Completing the square for LiH₅⁷⁺ as a pentagonal pyramid

Nuclei 1–5 (charge 1) are at height z = 0, 1.02 from the z axis, at azimuths 0°, 72°, …, 288°; nucleus 6 (charge 3) is at (0,0,0.96). They are held fixed. An electron in ℝ³, at distances r₁, …, r₆ from them, has H = −½Δ − 1/r₁ − … − 1/r₅ − 3/r₆ in atomic units. We bound its ground energy E from below by an inequality that holds point by point.

Bounds are rounded outwards (lower ones down, upper ones up). Gaps, and the percentages of them closed, come from the printed numbers.

For any real vector field F, ‖∇ψ + Fψ‖² ≥ 0 shows that E is at least the infimum of W = V + ½div F − ½|F|², V being H's potential. With unit vectors uᵢ pointing away from the nuclei, div uᵢ = 2/rᵢ. So F = u₁ + u₂ + u₃ + u₄ + u₅ + 3u₆ cancels V exactly, but reaches |F| = 8 far away and proves only E ≥ −32.

The point group C₅v makes the sites within {1–5} equivalent. The distances are
site | to 1 | to 2 | to 3 | to 4 | to 5 | to 6
1 | 0 | 1.20 | 1.94 | 1.94 | 1.20 | 1.40
6 | 1.40 | 1.40 | 1.40 | 1.40 | 1.40 | 0

Keep those cusps but let F = Σ fᵢuᵢ weaken with tᵢ = rᵢ/(rᵢ + 1.2). Then V + ½div F = Σ [(fᵢ − Zᵢ)/rᵢ + ½uᵢ·∇fᵢ], Zᵢ being the charges. Tuning the coefficients, and then searching among round ones nearby, gives
f₁ = 1 − 2.5t₁ − 6.3t₁² + 5.8t₁(t₂+t₅) − 2t₁(t₃+t₄) + 0.6t₁t₆,
f₆ = 3 − 1.6t₆ − 4.3t₆² + 0.9t₆(t₁+t₂+t₃+t₄+t₅),
and the others by symmetry. Far away every t is 1, so Σ fᵢ = 5×0.4 + 1.6 = 3.6 and W = −6.48. At some nearer points, in floating point, with W from the two rounded columns before it:
point | all tᵢ | all fᵢ | V + ½div F | ½F² | W
centroid | 0.46 0.46 0.46 0.46 0.46 0.40 | 0.23 0.23 0.23 0.23 0.23 2.50 | −5.693 | 2.701 | −8.394
midway 1–2 | 0.33 0.33 0.56 0.61 0.56 0.51 | 0.51 0.51 −0.12 0.45 −0.12 2.15 | −5.564 | 2.716 | −8.280
midway 1–6 | 0.37 0.48 0.56 0.56 0.48 0.37 | 0.52 0.06 0.17 0.17 0.06 2.64 | −5.313 | 2.562 | −7.875
midway 1–3 | 0.45 0.37 0.45 0.52 0.52 0.46 | 0.19 0.47 0.19 0.21 0.21 2.32 | −5.705 | 2.618 | −8.323
1.2 beyond 1, seen from the centroid | 0.50 0.64 0.72 0.72 0.64 0.67 | 0.65 −0.13 0.26 0.26 −0.13 1.92 | −2.372 | 3.937 | −6.309
At a nucleus W stays finite, but can depend on the direction of approach: −6.57 ± 1.51 at 1 and −7.52 ± 0.15 at 6. The lowest value that a search finds is −8.424, at the distances 1.3, 1.3, 1.6, 1.7, 1.6, 0.36 from the nuclei. Points prove nothing between them, so interval arithmetic covers space, up to symmetry, with about 40000 boxes, and proves W ≥ −8.43 in all of them and beyond. Hence E ≥ −8.43.

W is concave in the coefficients, so tuning them is a convex problem. The proved floors below come from unrounded coefficients, tuned with a penalty on their size and a margin far away to spare boxes; the last column is the optimum without those, on sample points and uncertified. If ten million boxes give no proof, the penalty is raised, and the table counts only the last try. Gaps are measured from the top of −8.166 ≤ E ≤ −8.139, which 18 Sturmian shells give in 2.9 s.
terms in fᵢ | coefficients | E ≥ | gap/(−E) | boxes | time | optimum
tᵢ | 2 | −11 | 35% | 2000 | 0.4 s | −10.9
up to tᵢ² | 4 | −10.1 | 24% | 2000 | 0.7 s | −9.96
up to tᵢ⁴ | 8 | −8.75 | 7.5% | 10000 | 0.9 s | −8.73
up to tᵢ², tᵢtⱼ | 8 | −8.41 | 3.3% | 40000 | 1.4 s | −8.39
up to tᵢ³, tᵢtⱼ | 10 | −8.27 | 1.6% | 100000 | 2.9 s | −8.26
up to tᵢ⁴, tᵢtⱼ, tᵢ²tⱼ, tᵢtⱼ² | 20 | −8.17 | 0.38% | 2000000 | 19 s | −8.169

From the optimum −9.96, two more powers of tᵢ close 68% of the gap, and the products tᵢtⱼ instead close 86%. Leaving out one product and its symmetric partners lowers the optimum −8.39 to −8.63 for t₁t₆ (1.40 apart), −8.47 for t₁t₂ (1.20 apart) and −8.46 for t₁t₃ (1.94 apart).